Testing the textbook uncertainty estimate for a sextic potential in four dimensions

(a) A particle in four dimensions has H = −∇² + V with V = 4r⁶ − 4r⁴ − 9r² (ħ²/2m = 1). E₀ is its lowest energy. The kinetic energy here is at least 4/⟨r²⟩. Let C be the minimum over s > 0 of F = 4/s² + V(s). Prove or refute the claim E₀ ≥ C.
(b) As in (a), with V = 9r⁶ − 4r⁴ − 9r².

Bounds, including those on C, are rounded outwards (lower ones down, upper ones up). Gaps and percentages come from the rounded numbers as printed.

(a) The ground state has no node, so work among radial states. Here ∇²ψ = ψ″ + 3ψ′/r, with weight r³.

Jensen's inequality would settle it if V were convex in r², but −4r⁴ is concave in it. Here F = 4s⁶ − 4s⁴ − 9s² + 4/s², and
  s²(F + 107/16) = 4s⁸ − 4s⁶ − 9s⁴ + 107s²/16 + 4 = (s² − 11/8)²(4s⁴ + 7s² + 7/16) + (9/4)(s² − 19/16)² ≥ 0
while F(7/6) = 117649/11664 − 2401/324 − 49/4 + 144/49 < −6.63. So C is at most that, and at least −107/16 > −6.69.

For real W(r), integrating ‖ψ′ + Wψ‖² by parts gives H = A†A + U, with A = d/dr + W and U = V + div W − W², where div W = W′ + 3W/r (it is enough to treat ψ that vanish near r = 0). As A†A ≥ 0, E₀ ≥ inf U, and a number lies under U if the difference can be written with no negative term. With W = ar³, U = (4 − a²)r⁶ − 4r⁴ + (6a − 9)r², and inf U is largest near a = 1.45. For W = 3r³/2,
  div W = 9r² and W² = 9r⁶/4
  U = 7r⁶/4 − 4r⁴
  U + 16/5 = 7r⁶/4 − 4r⁴ + 16/5 = (r² − 8/5)²(7r²/4 + 4/5) + (4/5)(r² − 6/5)² ≥ 0
so E₀ ≥ −16/5 = −3.2. That exceeds C, so the claim is true here.

Upper bound. The mean energy of any trial state is at least E₀. The state ψ = e^(−ar²/2) has ⟨rⁿ⁺²⟩/⟨rⁿ⟩ = (n + 4)/(2a), and kinetic energy 2a. So ⟨H⟩ = 2a + 96/a³ − 24/a² − 18/a, which has a minimum near a = 2.41, and a = 3 gives E₀ ≤ 6 + 32/9 − 8/3 − 6 = 8/9 < 0.89.

A more flexible state does better. Take ψ = (1 + 8r²)φ with φ = e^(−2r²), so that ψ′/φ = 12r − 32r³. Averaging over the normalized φ², ⟨rⁿ⁺²⟩/⟨rⁿ⟩ = (n + 4)/8, so ⟨r²⟩ = 1/2, ⟨r⁴⟩ = 3/8, ⟨r⁶⟩ = 3/8, ⟨r⁸⟩ = 15/32 and ⟨r¹⁰⟩ = 45/64. Then
  norm = ⟨64r⁴ + 16r² + 1⟩ = 24 + 8 + 1 = 33
  kinetic = ⟨1024r⁶ − 768r⁴ + 144r²⟩ = 384 − 288 + 72 = 168
  potential = ⟨256r¹⁰ − 192r⁸ − 636r⁶ − 148r⁴ − 9r²⟩ = 180 − 90 − 477/2 − 111/2 − 9/2 = −417/2
and E₀ ≤ (168 − 417/2)/33 = −27/22 < −1.22.

So −3.20 ≤ E₀ ≤ −1.22, a gap of 25% of the zero-point energy (7.88). Numerically (uncertified) E₀ ≈ −1.806. On the same scale the lower bound misses it by 18%, and the upper bounds 0.89 and −1.22 by 34% and 7.4%. C ≈ −6.636 lies below the numerical E₀ by 61% of that scale.

(b) Jensen's inequality would settle it if V were convex in r², but −4r⁴ is concave in it. Here F = 9s⁶ − 4s⁴ − 9s² + 4/s², and
  s²(F + 2/5) = 9s⁸ − 4s⁶ − 9s⁴ + 2s²/5 + 4 = 9(s⁴ − 2s²/9 − 3/5)² + (61/45)(s² − 45/61)² + 34/1525 ≥ 0
while F(11/12) = 1771561/331776 − 14641/5184 − 121/16 + 576/121 < −0.28. So C is at most that, and at least −2/5 = −0.4.

With W = ar², U = 9r⁶ − (a² + 4)r⁴ − 9r² + 5ar, and inf U is largest near a = 3.59. For W = 3r²,
  div W = 15r and W² = 9r⁴
  U = 9r⁶ − 13r⁴ − 9r² + 15r
  U = r(r − 1)²(9r³ + 18r² + 14r + 8) + 2r(r − 7/4)² + 7r/8 ≥ 0
so E₀ ≥ 0. That exceeds C, so the claim is true here.

Upper bound. The state ψ = e^(−ar²/2) has ⟨rⁿ⁺²⟩/⟨rⁿ⟩ = (n + 4)/(2a), and kinetic energy 2a. So ⟨H⟩ = 2a + 216/a³ − 24/a² − 18/a, which has a minimum near a = 3.42, and a = 3 gives E₀ ≤ 6 + 8 − 8/3 − 6 = 16/3 < 5.34.

A more flexible state does better. Take ψ = (1 + 5r²)φ with φ = e^(−5r²/2), so that ψ′/φ = 5r − 25r³. Averaging over the normalized φ², ⟨rⁿ⁺²⟩/⟨rⁿ⟩ = (n + 4)/10, so ⟨r²⟩ = 2/5, ⟨r⁴⟩ = 6/25, ⟨r⁶⟩ = 24/125, ⟨r⁸⟩ = 24/125 and ⟨r¹⁰⟩ = 144/625. Then
  norm = ⟨25r⁴ + 10r² + 1⟩ = 6 + 4 + 1 = 11
  kinetic = ⟨625r⁶ − 250r⁴ + 25r²⟩ = 120 − 60 + 10 = 70
  potential = ⟨225r¹⁰ − 10r⁸ − 256r⁶ − 94r⁴ − 9r²⟩ = 1296/25 − 48/25 − 6144/125 − 564/25 − 18/5 = −3174/125
and E₀ ≤ (70 − 3174/125)/11 = 5576/1375 < 4.06.

So 0.00 ≤ E₀ ≤ 4.06, a gap of 45% of the zero-point energy (8.99). Numerically (uncertified) E₀ ≈ 3.782. On the same scale the lower bound misses it by 42%, and the upper bounds 5.34 and 4.06 by 17% and 3.1%. C ≈ −0.340 lies below the numerical E₀ by 46% of that scale.